A lower bound from overlapping impurity models for a C₁₄H₁₄ non-Kekulé diradical with one hexagon in the Hubbard model

The molecule is C₁₄H₁₄, with the SMILES [CH2]C1=CC(=C)C(=C)C(C(=C)C=C)=C1[CH2]. Its 14 carbons, numbered in that order, have one π orbital each, and the 14 bonds are 1–2–3–4–5, 6–7, 8–9–10, 11–12, 13–14, 2–13, 4–6, 6–8, 8–13 and 9–11. The Hamiltonian is H = −t Σ hᵢⱼ + U Σ nᵢ↑nᵢ↓, where hᵢⱼ = Σσ (c†ᵢσ cⱼσ + h.c.) hops along a bond. Here t = 1 and U = 2, so energies are in units of t.

We bound E₀, the lowest energy of this finite lattice model with 14 π electrons, by writing H as small impurity models plus free electrons.

Bounds are rounded outwards (lower ones down, upper ones up, after a tiny safety margin that can shift even round values). Gaps and their percentages come from the printed numbers.

The Hückel levels are ±2.414, ±1.809, ±1.618, ±1.215, ±0.653, ±0.618 and 0 (twice), so 14 free electrons leave an open shell, with two in the two orbitals at 0. The best determinant found, which breaks spin symmetry with |n↑ − n↓| up to 0.67, gives −10.333 and a matrix-product state of bond dimension 320 gives E₀ ≤ −11.161. The difference, 0.828, serves as the correlation energy.

Let P be the spin-summed density matrix of free electrons at a temperature τ. For τ = 0.3, the best of seven tried for single atoms, the chemical potential is 0.00 and the occupations, each rounded from its full value, are over 1.99 (×2), 1.99, 1.97, 1.80, 1.77, 1.00 (×2), 0.23, 0.20, 0.03, 0.01 and under 0.01 (×2). In P, atom i is tied to just one other orbital, its bath fᵢ ∝ Σ Pᵢⱼcⱼ over j ≠ i. Since 2n↑n↓ = (n − 1)² + (n − 1), we take from H, for each atom, the two-orbital piece (nᵢ − 1)² − vΣσ(c†ᵢσfᵢσ + h.c.), with fᵢ normalized. What remains has no interaction, and the lowest energies of all the parts add up to a lower bound, although the fᵢ overlap. A piece's lowest energy is 0.5 − √(0.25 + 4v²). Below, fᵢ is row i of 100P, rounded and without its smallest entries, for the first of the equivalent atoms; v is tuned; and the slack is the piece's mean in the symmetry-averaged trial state less its bound.

atoms | fᵢ ∝ | v | energy ≥ | slack
1, 5 | 67c₂ − 19c₁₄ − 12c₄ + 9c₇ − 7c₈ + 3c₁₀ | 0.21 | −0.1530 | 0.091
2, 4 | 67c₁ + 54c₃ + 40c₁₃ − 12c₅ − 10c₆ − 3c₉ | 0.66 | −0.9116 | 0.057
3 | 54c₂ + 54c₄ − 15c₈ − 10c₇ − 10c₁₄ + 5c₁₀ + 3c₁₁ | 0.32 | −0.3122 | 0.125
6, 13 | 69c₇ + 48c₈ + 40c₄ − 11c₁₀ − 10c₂ − 10c₁₄ − 6c₁₁ | 0.61 | −0.8185 | 0.057
7, 14 | 69c₆ − 19c₅ − 11c₉ − 10c₃ − 10c₁₃ + 9c₁ + 5c₁₂ | 0.24 | −0.1932 | 0.084
8 | 48c₆ + 48c₁₃ + 46c₉ − 15c₃ − 13c₁₂ − 7c₁ − 7c₅ | 0.34 | −0.3441 | 0.136
9 | 69c₁₀ + 46c₈ + 45c₁₁ − 11c₇ − 11c₁₄ − 3c₂ − 3c₄ | 0.6 | −0.8001 | 0.057
10 | 69c₉ − 24c₁₂ − 11c₆ − 11c₁₃ + 5c₃ + 3c₁ + 3c₅ | 0.24 | −0.1932 | 0.081
11 | 81c₁₂ + 45c₉ − 6c₆ − 6c₁₃ + 3c₃ | 0.49 | −0.6002 | 0.033
12 | 81c₁₁ − 24c₁₀ − 13c₈ + 5c₇ + 5c₁₄ | 0.31 | −0.2965 | 0.032

The 14 pieces add up to at least −6.6989. H's one-body matrix less theirs has eigenvalues e = ±1.327, ±0.762, ±0.500, ±0.316, ±0.008, ±0.004 and ±0.002, and the remainder is Σ e(n − 1) over those orbitals. With 14 electrons Σ e(n − 1) is at least −5.839, so E₀ ≥ −5.839 − 6.6989 = −12.5379. The 14 pieces' slacks add up to 1.042, which is 76% of the 1.3769 between this and the upper bound.

With P unrounded, τ sets how far the baths reach. A piece can also be a bond with its baths (orthogonalized to it and each other), any one-body terms and tuned shares of U. Each bound is found and verified in about 0.3 s for atoms and 1.3 s for bonds, and gaps are shares of the correlation energy.

τ | neighbours' share of Σ Pᵢⱼ², i ≠ j | E₀ ≥ from 14 atoms | gap | E₀ ≥ from 14 bonds | gap
0.1 | 89% | −12.630 | 177% | −11.677 | 62%
0.2 | 91% | −12.572 | 170% | −11.649 | 59%
0.3 | 93% | −12.500 | 162% | −11.615 | 55%
0.5 | 96% | −12.517 | 164% | −11.613 | 55%
0.7 | 98% | −12.646 | 179% | −11.636 | 57%
1 | 99% | −12.816 | 200% | −11.673 | 62%
2 | 99.9% | −13.048 | 228% | −11.782 | 75%

At τ = 0.5, the 20 connected triples with their baths (up to six orbitals, 54 s) give E₀ ≥ −11.428, a gap of 32%. Without baths, the bounds and gaps are −16.654 (663%) for atoms, −14.685 (426%) for bonds, −13.179 (244%) for triples and −11.952 (96%) for connected sets of four. At best, −11.428 ≤ E₀ ≤ −11.161. At other U, the best of those temperatures give:

U | best determinant | E₀ ≤ | τ | E₀ ≥ from atoms | gap | τ | E₀ ≥ from bonds | gap
1 | −13.348 | −13.611 | 0.2 | −14.302 | 263% | 0.2 | −13.840 | 87%
4 | −6.418 | −7.737 | 1 | −9.752 | 153% | 1 | −8.339 | 46%
8 | −3.423 | −4.450 | 2 | −6.289 | 179% | 2 | −4.950 | 49%